Be³⁺ in a slit ball: local-energy bounds

In atomic units, H = −½∇² − 4/r acts in the 3D continuum region r < 2, 0 < φ < 2π, with ψ = 0 at r = 2 and ψ = 0 on the flat part of the boundary. The wave function is regular at r = 0. Bound E, the second level with the angular factor (sin θ)^(1/2) sin(φ/2), from both sides. Levels are counted within that sector.

Bounds, including intermediate ones, are rounded outwards (lower ones down, upper ones up). Gaps and shortfalls come from the printed numbers.

Removing the wall at r = 2 lowers every level, to the Coulomb level n = 1/2 + 2 = 5/2, so E ≥ −4²/(2·2.5²) = −1.280. A share 0.76 of the kinetic energy holds −4/r above its level n = 3/2, −(32/9)/0.76. The other 0.24 sees the empty cavity, whose second level exceeds 6.152, so E ≥ 0.24·6.152 − (32/9)/0.76 ≥ −3.202. The tangent 4/r ≤ (15/32)/r² + 128/15 turns the empty cavity's Bessel order 1 into 1/4. That function's second positive zero exceeds 5.906, so E ≥ 5.906²/8 − 128/15 ≥ −4.174.

The angular factor is an eigenfunction of the angular Laplacian with eigenvalue −3/4. Put r = 2x and write the radial function as r^(1/2) f(x). On 0 < x < 1,
  Hf = [−x f″ − 3f′ − 16f]/(8x).
The boundary condition is f(1) = 0. Any such f with one simple node and a bounded local energy e = Hf/f is the second eigenfunction of H − e, with eigenvalue 0, so E lies between the extremes of e. The node is put at x = 11/28. For e to stay finite, f needs f′(0) = −(16/3)f(0) (the cusp), f″(1) = −3f′(1) and f″(11/28) = −(84/11)f′(11/28).

The simplest choice is f = 10585443 − 56455696x + 106431237x² − 95114888x³ + 42249648x⁴ − 7695744x⁵ = (1 − x)(11 − 28x)(962313 − 1720499x + 1126092x² − 274848x³). Then e = (589105 − 1049724x + 549696x²)/(962313 − 1720499x + 1126092x² − 274848x³), which is least near x = 0.63 and greatest at x = 1, so 0.568 ≤ E ≤ 0.958.

Degree 7 allows:
  f = (1 − x)(11 − 28x)(42471 − 75933x + 49890x² − 12220x³ − 890x⁴ + 728x⁵) = 467181 − 2491632x + 4699365x² − 4206254x³ + 1863710x⁴ − 299442x⁵ − 53312x⁶ + 20384x⁷,
  f′ = −2491632 + 9398730x − 12618762x² + 7454840x³ − 1497210x⁴ − 319872x⁵ + 142688x⁶,
  f″ = 9398730 − 25237524x + 22364520x² − 5988840x³ − 1599360x⁴ + 856128x⁵,
  8x·Hf = 2271192x − 12096030x² + 22571024x³ − 19338890x⁴ + 7350048x⁵ − 431200x⁶ − 326144x⁷,
  e = (103236 − 183801x + 111515x² − 15812x³ − 5824x⁴)/(169884 − 303732x + 199560x² − 48880x³ − 3560x⁴ + 2912x⁵).
Expand both polynomials in x^j(1 − x)^(5 − j):
j | numerator | denominator | ratio
0 | 103236 | 169884 | 0.6077
1 | 332379 | 545688 | 0.6091
2 | 408671 | 683472 | 0.5979
3 | 248287 | 426248 | 0.5825
4 | 78073 | 131852 | 0.5921
5 | 9314 | 16184 | 0.5755
The denominators are positive, so f has no other zero and e is a weighted mean of the ratios. Rows 5 and 1, rounded outwards, prove 0.5755 ≤ E ≤ 0.6092.

The next level in the sector is Δ ≈ 6.14 higher. Polynomials that share a numerical solution's node, near x = 0.3932, are fitted to flatten e about its energy. Checked exactly, they give:
degree | lower | upper | gap/Δ | seconds
7 | 0.5932 | 0.5973 | 6.7e-4 | 0.01
9 | 0.5953931 | 0.5954020 | 1.4e-6 | 0.02
11 | 0.595397198 | 0.595397212 | 2.3e-9 | 0.02

At E ≈ 0.5954 the eigenfunction's series begins 1 − 5.33x + 10.1x² − 9.05x³ + 4.03x⁴ − 0.613x⁵, and f/467181 begins 1 − 5.33x + 10.1x² − 9.00x³ + 3.99x⁴ − 0.641x⁵. The printed f of degree 7 has ⟨r⟩ ≈ 1.099, against 1.099 for the eigenfunction (both uncertified). Its bounds are 0.0055 Δ apart, while its mean energy is only 2.2e-9 Δ above E (from unrounded values). With the node held at 11/28, the fit of degree 11 gives only 0.589 ≤ E ≤ 0.609, a gap of 0.0033 Δ. The comparison bounds fall short of the best upper bound by 0.31 Δ (free atom), 0.62 Δ (shared kinetic energy) and 0.78 Δ (inverse-square tangent).

Local-energy bounds on the same level as the outer wall moves:
outer wall's r | lower | upper
1.4 | 4.6758 | 4.6759
1.8 | 1.4287 | 1.4288
2 | 0.5953 | 0.5954
2.6 | −0.6256 | −0.6255
The level crosses zero between r = 2 and 2.6.